Two qubits with Heisenberg exchange, and two modes with transverse and longitudinal coupling

With Pauli matrices X, Y, Z and untruncated oscillators a and b, in units of a's quantum,
H = Z₁ + Z₂ + 0.25(X₁X₂ + Y₁Y₂ + Z₁Z₂) + a†a + b†b + 0.3(X₁ − X₂)(a + a†) + (0.4Z₁ + 0.2Z₂)(b + b†).
Bound the ground energy E from below, by sums of squares and by constraints on the ground state's moments.

Bounds are rounded outwards (lower ones down, upper ones up). Gaps and percentages come from the printed numbers, unless stated otherwise.

H is real and commutes with Z₁Z₂(−1)^(a†a). A Ritz state with up to 8 quanta gives E ≤ −2.18538027, which is S ≈ 0.435 below the uncoupled level at −1.750. Dropping the squares A†A with A = 0.3(X₁ − X₂) + a and A†A with A = 0.4Z₁ + 0.2Z₂ + b leaves −0.38 + Z₁ + Z₂ + 0.43X₁X₂ + 0.25Y₁Y₂ + 0.09Z₁Z₂, so E ≥ −2.2981, a gap of 0.26 S.

Any other squares A†A may be dropped too, if what remains acts on the qubits alone. Letting A combine a, a†, b, b† and qubit operators of the same symmetry gives −2.1963, closing 90% of that gap. Further terms in A, the best pair first, with the runners-up in brackets:
iY₁a and iY₁a†: −2.1907, 95% closed (in their place, the pair with iY₁b would reach about −2.1907 and that with iY₁Z₂b −2.1907).
Z₁b and Z₁b†: −2.1871, 98% closed (in their place, the pair with Z₁Z₂b would reach about −2.1885 and that with Z₁X₂a −2.1886).
X₁Z₂a and X₁Z₂a†: −2.18591, 99.5% closed (in their place, the pair with Z₁X₂a would reach about −2.18594 and that with iY₁Z₂a −2.18599).
X₂a and X₂a†: −2.18555, 99.8% closed (in their place, the pair with iY₁X₂b would reach about −2.18555 and that with iZ₁Y₂a −2.18555).

Pruned and rounded, such a certificate is H = R + Σ Qᵢⱼvᵢ†vⱼ, with Q positive semidefinite and given by its lower triangle:
v = (X₁, iY₁, X₂, iY₂, a, a†),
Q = [0.297; −0.265, 0.254; −0.077, 0.056, 0.297; 0.056, −0.054, −0.265, 0.254; 0.22, −0.083, −0.22, 0.083, 0.953; 0.08, −0.083, −0.08, 0.083, 0, 0.047].
v = (Z₁, Z₂, iY₁X₂, b),
Q = [0.161; 0.08, 0.041; 0, 0, 0.001; 0.4, 0.2, 0, 1].
Expanding reproduces H's terms with oscillators, here up to adjoints:
X₁a: 0.22 + 0.08 = 0.3
X₂a: −0.22 − 0.08 = −0.3
Z₁b: 0.4
Z₂b: 0.2
a†a: 0.953 + 0.047 = 1
b†b: 1
iY₁a: 0.083 − 0.083 = 0
iY₂a: −0.083 + 0.083 = 0
What remains is R = −1.352 + 0.47(Z₁ + Z₂) + 0.404X₁X₂ + 0.358Y₁Y₂ + 0.09Z₁Z₂, whose lowest eigenvalue gives E ≥ −2.204. This short version closes 83% of the first gap.

Allowing every A that is linear in the oscillators is the same as minimizing ⟨H⟩ over moments of degree 2 with all ⟨A†A⟩ ≥ 0, and gives −2.185431. An eigenstate also has ⟨[H, O]⟩ = 0, which that optimum violates. Of the most violated cases, these four gain most, with shares from unrounded bounds:
[H, Z₁Z₂b] = −0.2Z₁ − 0.4Z₂ − Z₁Z₂b − 0.6i(Y₁Z₂ab + Y₁Z₂a†b − Z₁Y₂ab − Z₁Y₂a†b) has the mean −5.8e-4. Imposed alone, it closes under 1% of what is left.
[H, Z₁b] = −0.4 − 0.2Z₁Z₂ − Z₁b + 0.5i(X₁Y₂b − Y₁X₂b) − 0.6i(Y₁ab + Y₁a†b) has the mean 4.4e-4. Imposed alone, it closes under 1% of what is left.
[H, Y₁Y₂b] = −0.4iX₁Y₂ − 0.2iY₁X₂ − 2i(X₁Y₂b + Y₁X₂b) − Y₁Y₂b − 0.6i(Y₁Z₂ab + Y₁Z₂a†b − Z₁Y₂ab − Z₁Y₂a†b) − 0.8i(X₁Y₂b² + X₁Y₂b†b) − 0.4i(Y₁X₂b² + Y₁X₂b†b) has the mean −4.8e-4. Imposed alone, it closes under 1% of what is left.
[H, iX₁Y₂b] = 0.2X₁X₂ − 0.4Y₁Y₂ + 0.5(Z₁b − Z₂b) + 2(X₁X₂b − Y₁Y₂b) − iX₁Y₂b + 0.6(X₁Z₂ab + X₁Z₂a†b) + 0.4(X₁X₂b² + X₁X₂b†b) − 0.8(Y₁Y₂b² + Y₁Y₂b†b) has the mean −2.7e-4. Imposed alone, it closes under 1% of what is left.
A ground state has ⟨O†[H, O]⟩ ≥ 0 as well, since O cannot lower its energy. The cases that limit the fourth moments are
O = a²: ⟨0.6(X₁a†²a − X₂a†²a) + 2a†²a²⟩ ≤ 0.
O = ab: ⟨0.4Z₁a†b†a + 0.2Z₂a†b†a + 0.3(X₁a†b†b − X₂a†b†b) + 2a†b†ab⟩ ≤ 0.
O = b²: ⟨0.8Z₁b†²b + 0.4Z₂b†²b + 2b†²b²⟩ ≤ 0.

In the table O runs over the products whose commutator fits the degree, and ⟨Oᵢ†[H, Oⱼ]⟩ is a positive matrix.
constraints | moments | lower bound | gap/S | time
degree 2: squares | 65 | −2.185431 | 1.2e-4 | 20 ms
and [H, O] | 65 | −2.185415 | 8.0e-5 | 20 ms
and O†[H, O] | 65 | −2.185415 | 8.0e-5 | 40 ms
degree 4: squares alone | 291 | −2.185431 | 1.2e-4 | 0.2 s
and O†[H, O] for O = a², ab, b² | 291 | −2.1853822 | 4.4e-6 | 0.2 s
and [H, O] | 291 | −2.1853814 | 2.6e-6 | 0.3 s
and O†[H, O] | 291 | −2.18538028* | 2.3e-8 | 0.5 s
*Proved, but the solver was too inaccurate to tell whether these constraints give more.
Squares of degree 4 alone gain nothing, as their quartic terms cannot cancel. The solver's residuals are bounded with the ground state's ‖aᵏψ‖ ≤ 0.6ᵏ and ‖bᵏψ‖ ≤ 0.6ᵏ, which follow from taking those powers for O. Maximizing ⟨H⟩ under the last row's constraints gives E ≤ −2.1853802 with no trial state.

With ⟨H⟩ held below the Ritz bound, the sixth row encloses these moments of the equal mixture of ground states:
moment | first row's optimum (uncertified) | proved
⟨Z₁⟩ | −0.970 | [−0.9698, −0.9697]
⟨Z₂⟩ | −0.965 | [−0.9646, −0.9645]
⟨X₁X₂⟩ | −0.062 | [−0.0622, −0.0621]
⟨Y₁Y₂⟩ | −0.001 | [−0.0011, −0.0010]
⟨Z₁Z₂⟩ | 0.936 | [0.9363, 0.9364]
⟨X₁a⟩ | −0.131 | [−0.1312, −0.1311]
⟨X₂a⟩ | 0.143 | [0.1433, 0.1434]
⟨Z₁b⟩ | −0.570 | [−0.5699, −0.5698]
⟨Z₂b⟩ | −0.565 | [−0.5651, −0.5650]